The monomer–dimer gas on a three-dimensional net with coordination 2 and 5

The infinite net has sites A, B and C in each cell (r₁,r₂,r₃). The bonds are A–B, A–B(−1,0,0), A–B(0,−1,0), A–B(0,0,−1), A–C(0,−1,−1), B–C and their translates, where a bare letter means cell 0. Dimers cover bonds, no two sharing a site, with activity z = 1/4. Bound the pressure p = lim (ln Z)/N per site.

Bounds are rounded outwards (lower ones down, upper ones up). Gaps and percentages come from the printed numbers.

By Heilmann–Lieb the matching polynomial's roots are real, with squares x ≤ 4(5 − 1) = 16. So p is the mean of g(x) = ½ ln(1 + (1/4)x), whose derivatives alternate in sign. By Godsil, ⟨xᵏ⟩ counts closed walks of length 2k on the tree of self-avoiding paths.

From A or B, the paths of 1, 2, … steps number 5, 17, 56, 188, 624, and the closed walks of 2, 4, … steps 5, 5² + 4×4 + 1 = 42, 5³ + 2×5×17 + 4×4² + 1² + 56 = 416, then 4480 and 50776.
From C, the paths of 1, 2, … steps number 2, 8, 32, 104, 340, and the closed walks of 2, 4, … steps 2, 2² + 2×4 = 12, 2³ + 2×2×8 + 2×4² + 32 = 104, then 1048 and 11420.
With two rings of 5 bonds per cell, the mean first departs from that on the tree of all non-reversing paths at k = 5: 37664 − 10×2/3 = 112972/3.

For k = 0, 1, …, the moments mₖ = ⟨xᵏ⟩ begin 1, 4, 32, 312, 3336, 112972/3, 440696, 15877244/3. The means of (16 − x)xᵏ begin 12, 32, 200, 1656, 47156/3, 485464/3.

A Gauss, Radau or Lobatto rule replaces the spectrum by a few weighted nodes with the same moments up to order K, fixing none, one or both ends of x's range as nodes. The others are the roots of a polynomial that is orthogonal under the weight which vanishes at those ends. The rule integrates a Hermite interpolant of g, whose remainder has one sign, so rules with a node at 0 give lower bounds and the others upper bounds.
K = 1: Lobatto gives (3/4) g(0) + (1/4) g(16), so p ≥ 0.201.
   Gauss gives g(4), so p ≤ 0.347.
K = 2: Radau gives (1/2) g(0) + (1/2) g(8), so p ≥ 0.274.
   Radau gives (9/10) g(8/3) + (1/10) g(16) ≈ 0.2299 + 0.0805, so p ≤ 0.311.
K = 3: Lobatto gives (43/100) g(0) + (512/975) g(25/4) + (7/156) g(16) ≈ 0 + 0.24707 + 0.03611, so p ≥ 0.2831.
   Gauss, from the roots of 2x² − 23x + 28, gives 0.7004 g((23 − √305)/4) + 0.2996 g((23 + √305)/4) ≈ 0.1041 + 0.1889, so p ≤ 0.2930.
K = 4: Radau, from the roots of x² − 15x + 42, gives (1/3) g(0) + 0.4658 g((15 − √57)/2) + 0.20088 g((15 + √57)/2) ≈ 0 + 0.15329 + 0.13458, so p ≥ 0.2878.
   Radau, from the roots of 43x² − 421x + 406, gives 0.63752 g(1.0845) + 0.34153 g(8.7062) + (49/2339) g(16) ≈ 0.07647 + 0.19737 + 0.01686, so p ≤ 0.2907.
K = 5: Lobatto, from the roots of 1218x² − 16106x + 37631, gives 0.2986 g(0) + 0.44810 g(3.0314) + 0.242988 g(10.1919) + 0.0103196 g(16) ≈ 0 + 0.126385 + 0.153857 + 0.008304, so p ≥ 0.28854.
   Gauss, from the roots of 294x³ − 5492x² + 24791x − 15148, gives 0.53510 g(0.72207) + 0.324539 g(5.93474) + 0.140356 g(12.0235) ≈ 0.044401 + 0.147624 + 0.097390, so p ≤ 0.28942.
K = 6: Radau, from the roots of 22722x³ − 502362x² + 3084623x − 4442896, gives 0.2455 g(0) + 0.402881 g(2.07677) + 0.24798435 g(7.5320659) + 0.103636 g(12.5002) ≈ 0 + 0.084238 + 0.131288 + 0.073430, so p ≥ 0.28895.
   Radau, from the roots of 269670x³ − 4558926x² + 18053757x − 9375712, gives 0.4967 g(0.6099) + 0.32155 g(5.0855) + 0.17675 g(11.210) + 0.005027 g(16) ≈ 0.03524 + 0.13190 + 0.11804 + 0.00405, so p ≤ 0.28923.

Gaps are relative to the last row's midpoint, p ≈ 0.289, and some odd K are skipped.
K | p ≥ | p ≤ | gap/p
6 | 0.28895 | 0.28923 | 0.097%
7 | 0.289017 | 0.289103 | 0.030%
8 | 0.289057 | 0.289085 | 0.0097%
10 | 0.2890672 | 0.2890702 | 0.0010%
12 | 0.28906832 | 0.28906865 | 0.00011%
13 | 0.28906839 | 0.28906851 | 4.2×10⁻⁵%
These rules and 14 exact moments took 2 s. The Mayer series begins 1/2 − 1/2 + 13/16 − 417/256 ≈ −0.8164, with growing terms from the second on. Over a range of z, K = 8 gives:
z | p ≥ | p ≤
1/16 | 0.102332 | 0.102333
1/8 | 0.177522 | 0.177524
1/4 | 0.289057 | 0.289085
1/2 | 0.44048 | 0.44087
1 | 0.6303 | 0.6331
5/2 | 0.929 | 0.947

The covered share of the sites is ρ = ⟨zx/(1 + zx)⟩. Its derivatives in x alternate too, and the rules without the top node are Padé approximants. These are the first few.
ρ ≤ 4z/(1 + 4z) = 0.5000
ρ ≥ 4z/(1 + 8z) ≥ 0.3333
ρ ≤ (8z + 28z²)/(2 + 23z + 28z²) ≤ 0.3948
ρ ≥ (4z + 28z²)/(1 + 15z + 42z²) ≥ 0.3728
ρ ≤ (1176z + 12560z² + 15148z³)/(294 + 5492z + 24791z² + 15148z³) ≤ 0.3811
K = 13 gives 0.3789479 ≤ ρ ≤ 0.3789494. The Bethe approximation, which ignores rings, gives p ≈ 0.2890767, and that lies 0.0028% of p above the upper bound.